Gap of a valence-bond solid of spins 2 and 3/2

An infinite chain repeats the sites A, B, C, D, of spins 2, 3/2, 3/2, 2. H = Σhᵢ has 2P(7/2) on AB, P(2) + P(3) on BC, 2P(7/2) on CD and 4P(2) + 4P(3) + 4P(4) on DA, where P(J) projects two neighbours on total spin J. Bound the bulk gap Δ.

All bounds are rounded outwards (lower ones down, upper ones up). The percentage width comes from the printed bounds, as does the percentage after “at least”, which is rounded down.

The ground state Ω has n = 1, 2, 1, 3 spin-½ singlets on AB, BC, CD, DA, which caps J at 5/2, 1, 5/2, 1, and is unique by the AKLT argument. With x = Sᵢ·Sᵢ₊₁:
AB, CD: J = 1/2, 3/2, 5/2, 7/2 has x = −9/2, −3, −1/2, 3, so h = (2x + 9)(x + 3)(2x + 1)/315
BC: J = 0, 1, 2, 3 has x = −15/4, −11/4, −3/4, 9/4, so h = −(4x + 15)(4x + 11)(x − 3)/360
DA: J = 0, 1, 2, 3, 4 has x = −6, −5, −3, 0, 4, so h = (x + 6)(x + 5)(x − 2)(x − 3)/45

Upper bounds. The single mode ΣuᵢSᵢᶻΩ is orthogonal to Ω. Sᵢᶻ raises a bond's total spin J by at most 1, so the bond costs K|uᵢ − uᵢ₊₁|², with K the product of the top J's probability, the mean squared matrix element and the first penalty. Correlations are ⟨SᵢᶻSⱼᶻ⟩ = (Sᵢ+1)(Sⱼ+1)/3 times −n/(n+2) for each bond between.
bond | J: probability | squared element | K | −n/(n+2)
AB | 1/2: 1/4, 3/2: 2/5, 5/2: 7/20 | 5/2 → 7/2: 8/21 | 4/15 | −1/3
BC | 0: 3/8, 1: 5/8 | 1 → 2: 2/3 | 5/12 | −1/2
CD | 1/2: 1/4, 3/2: 2/5, 5/2: 7/20 | 5/2 → 7/2: 8/21 | 4/15 | −1/3
DA | 0: 2/5, 1: 3/5 | 1 → 2: 7/6 | 14/5 | −3/5
For uᵢ = (−1)ⁱ a cell has energy 15 and squared norm 1913/87, so Δ ≤ 1305/1913. Multiplying uᵢ by 1, 6, 6, 1 on A, B, C, D changes these to 292/3 and 7146/29, so Δ ≤ 0.395. Optimizing a plane wave that alters Ω's matrix-product tensors on 1, 2, 3 sites (17, 84, 272 parameters, 0.3 s) gives Δ ≤ 0.388, 0.352, 0.347 at a phase per cell of 0. On 2 sites, waves with Sᶻ = 0, 1, 2 give 0.352, 0.352, 0.915.

On three sites the penalized spins of the two bonds overlap by 6j symbols. The lowest sectors of h₁ + h₂ with several states in which both bonds can be penalized:
sites | total spin | bond spins | overlaps | least nonzero level
ABC | 2 | 7/2 × 2,3 | [[2√35/35,√7/35]] | 4/5
ABC | 3 | 7/2 × 2,3 | [[√21/7,√70/35]] | (E − 1)(35E² − 105E + 36) = 0, E = 0.3948
ABC | 4 | 7/2 × 2,3 | [[√35/7,√14/7]] | 1
CDA | 3/2 | 7/2 × 2,3 | [[2√35/35,√7/35]] | 8/5
CDA | 5/2 | 7/2 × 2,3,4 | [[6√15/35,3√42/70,√10/70]] | (E − 4)²(25E² − 150E + 96) = 0, E = (15 − √129)/5
CDA | 7/2 | 7/2 × 2,3,4 | [[√30/7,√70/14,√6/14]] | 4
CDA | 9/2 | 7/2 × 3,4 | [[√154/14,√42/14]] | 4
BCD has the same least levels as ABC.
DAB has the same least levels as CDA.
Over all sectors, listed or not, the nonzero levels are at least 0.3948 on ABC and BCD; 0.7284 on CDA and DAB. As H² ≥ Σ(hᵢ + hᵢ₊₁)² − Σhᵢ², and h² is at most its largest weight times h, H² ≥ γH holds with γ, set by DA, equal to 0.7284 + 0.7284 − 4, which is not positive.

Lower bounds. Let εₘ be the least nonzero level of m consecutive terms with open ends. Terms more than 1 apart commute, so their products are ≥ 0, and ‖h‖ ≤ 4. Squaring the block and adding its translates, as Knabe did, then gives Δ ≥ (mεₘ − 4)/(m − 1), which no length below makes positive. More flexibly, a semidefinite program makes Σᵢⱼhᵢhⱼ/(m − |i − j|) − γΣhᵢ/m + Y⊗1 − 1⊗Y ≥ 0 on the block, where Y acts on the excited states of m − 1 terms, within each total spin. Over all translates Y cancels and only distant products are missing, so H² ≥ γH and Δ ≥ γ.
m | largest matrix | εₘ ≥ | its total spin and sites | unknowns in Y | γ | seconds
2 | 4 | 0.3948 | 3, ABC | 7 | fails (≈ −0.81) | 0.07
3 | 13 | 0.3506 | 3, ABCD | 94 | 0.177 | 0.3
4 | 52 | 0.3693 | 3, ABCDA | 1225 | 0.321 | 2
5 | 216 | 0.3672 | 7/2, ABCDAB | – | not run | 0.5

What mattered at m = 4. Each version of that inequality is limited by a worst block state (uncertified), whose products at distance 0, 1, … add up to about the best γ, in units of its energy.
version | % of its energy in the leading parts of h | products by distance | γ
Y = 0 | AB(7/2): 27, CD(7/2): 27, BC(2): 23, DA(2): 21, the rest: 2 | 2.2149, −2.4272, 0.2423, 0.0052 | 0.0352
no products beyond distance 1 | BC(2): 33, AB(7/2): 25, CD(7/2): 25, DA(2): 15, the rest: 2 | 1.987, −2.029 | none
full | BC(2): 48.9, AB(7/2): 20.5, CD(7/2): 20.5, DA(2): 8.9, the rest: 1.2 | 1.699, −1.524, 0.139, 0.008 | 0.321

So 0.321 ≤ Δ ≤ 0.347, a width of 7.5% of the upper bound. The bound from the best explicit u above is too high by at least 13%.